Kerr modes with pair hopping on a triangle

The a are boson annihilation operators, with no limit on the numbers n = a†a. Enclose the lowest eigenvalue E₀ of
  (a) H = 5a₁†²a₁² + 7a₂†²a₂² + 5a₃†²a₃² − (12a₁² + 12a₂² + 12a₃² + 2a₂†²a₁² + a₃†²a₁² + 2a₃†²a₂² + h.c.)
  (b) H = −8a₁†a₁ − 8a₂†a₂ − 8a₃†a₃ + 4a₁†²a₁² + 4a₂†²a₂² + 4a₃†²a₃² − (12a₁² + 12a₂² + 12a₃² + a₂†²a₁² + a₃†²a₁² + a₃†²a₂² + h.c.)
  (c) H = −2a₁†a₁ − 2a₂†a₂ − 2a₃†a₃ + 3a₁†²a₁² + 3a₂†²a₂² + 3a₃†²a₃² − (3a₁² + 3a₂² + 3a₃² + a₂†²a₁² + a₃†²a₁² + a₃†²a₂² + h.c.)
  (d) H = 4a₁†a₁ − 4a₂†a₂ − 4a₃†a₃ + 7a₁†²a₁² + 5a₂†²a₂² + 5a₃†²a₃² − (3a₁² + 6a₂² + 6a₃² + a₂†²a₁² + a₃†²a₁² + 2a₃†²a₂² + h.c.)

(a) With |A|² = A†A, put each term that changes the n's into a square:
  2|a₁² − a₂²|² = 2a₁†²a₁² + 2a₂†²a₂² − (2a₂†²a₁² + h.c.)
  (1/12)|3a₁² − 4a₃²|² = (3/4)a₁†²a₁² + (4/3)a₃†²a₃² − (a₃†²a₁² + h.c.)
  (1/10)|5a₂² − 4a₃²|² = (5/2)a₂†²a₂² + (8/5)a₃†²a₃² − (2a₃†²a₂² + h.c.)
  (6/11)|−11 + 2a₁²|² = 66 + (24/11)a₁†²a₁² − (12a₁² + h.c.)
  (12/5)|−5 + a₂²|² = 60 + (12/5)a₂†²a₂² − (12a₂² + h.c.)
  2|−6 + a₃²|² = 72 + 2a₃†²a₃² − (12a₃² + h.c.)
Since a†²a² = n(n − 1), what is left is −198 and a function of each whole number n:
  (3/44)n₁(n₁ − 1) ≥ 0, at n₁ = 0
  (1/10)n₂(n₂ − 1) ≥ 0, at n₂ = 0
  (1/15)n₃(n₃ − 1) ≥ 0, at n₃ = 0
The squares are nonnegative, so adding all this gives E₀ ≥ −198.

For an upper bound, take coherent states with α = (2.4, 2.2, 2.4), which replace each a and a† by its α. Then ⟨H⟩ = 5·33.1776 + 7·23.4256 + 5·33.1776 − 24·5.76 − 24·4.84 − 24·5.76 − 4·27.8784 − 2·33.1776 − 4·27.8784 = −186.2672.

Hence −198 ≤ E₀ ≤ −186.2672, a gap of 6.3% of the trial energy's depth below the vacuum (at 0).

(b) Take
  |a₁² − a₂²|² = a₁†²a₁² + a₂†²a₂² − (a₂†²a₁² + h.c.)
  |a₁² − a₃²|² = a₁†²a₁² + a₃†²a₃² − (a₃†²a₁² + h.c.)
  |a₂² − a₃²|² = a₂†²a₂² + a₃†²a₃² − (a₃†²a₂² + h.c.)
  (3/2)|−8 + a₁²|² = 96 + (3/2)a₁†²a₁² − (12a₁² + h.c.)
  (3/2)|−8 + a₂²|² = 96 + (3/2)a₂†²a₂² − (12a₂² + h.c.)
  (3/2)|−8 + a₃²|² = 96 + (3/2)a₃†²a₃² − (12a₃² + h.c.)
What is left is −288 and
  (1/2)n₁(n₁ − 1) − 8n₁ ≥ −36, at n₁ = 8
  (1/2)n₂(n₂ − 1) − 8n₂ ≥ −36, at n₂ = 8
  (1/2)n₃(n₃ − 1) − 8n₃ ≥ −36, at n₃ = 8
So E₀ ≥ −396.

For an upper bound, take coherent states with α = (2.8, 2.8, 2.8). Then ⟨H⟩ = −8·7.84 − 8·7.84 − 8·7.84 + 4·61.4656 + 4·61.4656 + 4·61.4656 − 24·7.84 − 24·7.84 − 24·7.84 − 2·61.4656 − 2·61.4656 − 2·61.4656 = −383.8464.

Hence −396 ≤ E₀ ≤ −383.8464, a gap of 3.2% of the trial energy's depth below the vacuum (at 0).

(c) Take
  |a₁² − a₂²|² = a₁†²a₁² + a₂†²a₂² − (a₂†²a₁² + h.c.)
  |a₁² − a₃²|² = a₁†²a₁² + a₃†²a₃² − (a₃†²a₁² + h.c.)
  |a₂² − a₃²|² = a₂†²a₂² + a₃†²a₃² − (a₃†²a₂² + h.c.)
  (3/4)|−4 + a₁²|² = 12 + (3/4)a₁†²a₁² − (3a₁² + h.c.)
  (3/4)|−4 + a₂²|² = 12 + (3/4)a₂†²a₂² − (3a₂² + h.c.)
  (3/4)|−4 + a₃²|² = 12 + (3/4)a₃†²a₃² − (3a₃² + h.c.)
What is left is −36 and
  (1/4)n₁(n₁ − 1) − 2n₁ ≥ −5, at n₁ = 4
  (1/4)n₂(n₂ − 1) − 2n₂ ≥ −5, at n₂ = 4
  (1/4)n₃(n₃ − 1) − 2n₃ ≥ −5, at n₃ = 4
So E₀ ≥ −51.

For an upper bound, take coherent states with α = (2, 2, 2). Then ⟨H⟩ = −2·4 − 2·4 − 2·4 + 3·16 + 3·16 + 3·16 − 6·4 − 6·4 − 6·4 − 2·16 − 2·16 − 2·16 = −48.

Hence −51 ≤ E₀ ≤ −48, a gap of 6.3% of the trial energy's depth below the vacuum (at 0).

(d) Take
  (1/2)|2a₁² − a₂²|² = 2a₁†²a₁² + (1/2)a₂†²a₂² − (a₂†²a₁² + h.c.)
  (1/2)|2a₁² − a₃²|² = 2a₁†²a₁² + (1/2)a₃†²a₃² − (a₃†²a₁² + h.c.)
  2|a₂² − a₃²|² = 2a₂†²a₂² + 2a₃†²a₃² − (2a₃†²a₂² + h.c.)
  3|−1 + a₁²|² = 3 + 3a₁†²a₁² − (3a₁² + h.c.)
  2|−3 + a₂²|² = 18 + 2a₂†²a₂² − (6a₂² + h.c.)
  2|−3 + a₃²|² = 18 + 2a₃†²a₃² − (6a₃² + h.c.)
What is left is −39 and
  4n₁ ≥ 0, at n₁ = 0
  (1/2)n₂(n₂ − 1) − 4n₂ ≥ −10, at n₂ = 4
  (1/2)n₃(n₃ − 1) − 4n₃ ≥ −10, at n₃ = 4
So E₀ ≥ −59.

For an upper bound, take coherent states with α = (1, 1.8, 1.8). Then ⟨H⟩ = 4 − 4·3.24 − 4·3.24 + 7 + 5·10.4976 + 5·10.4976 − 6 − 12·3.24 − 12·3.24 − 2·3.24 − 2·3.24 − 4·10.4976 = −48.6544.

Hence −59 ≤ E₀ ≤ −48.6544, a gap of 21% of the trial energy's depth below the vacuum (at 0).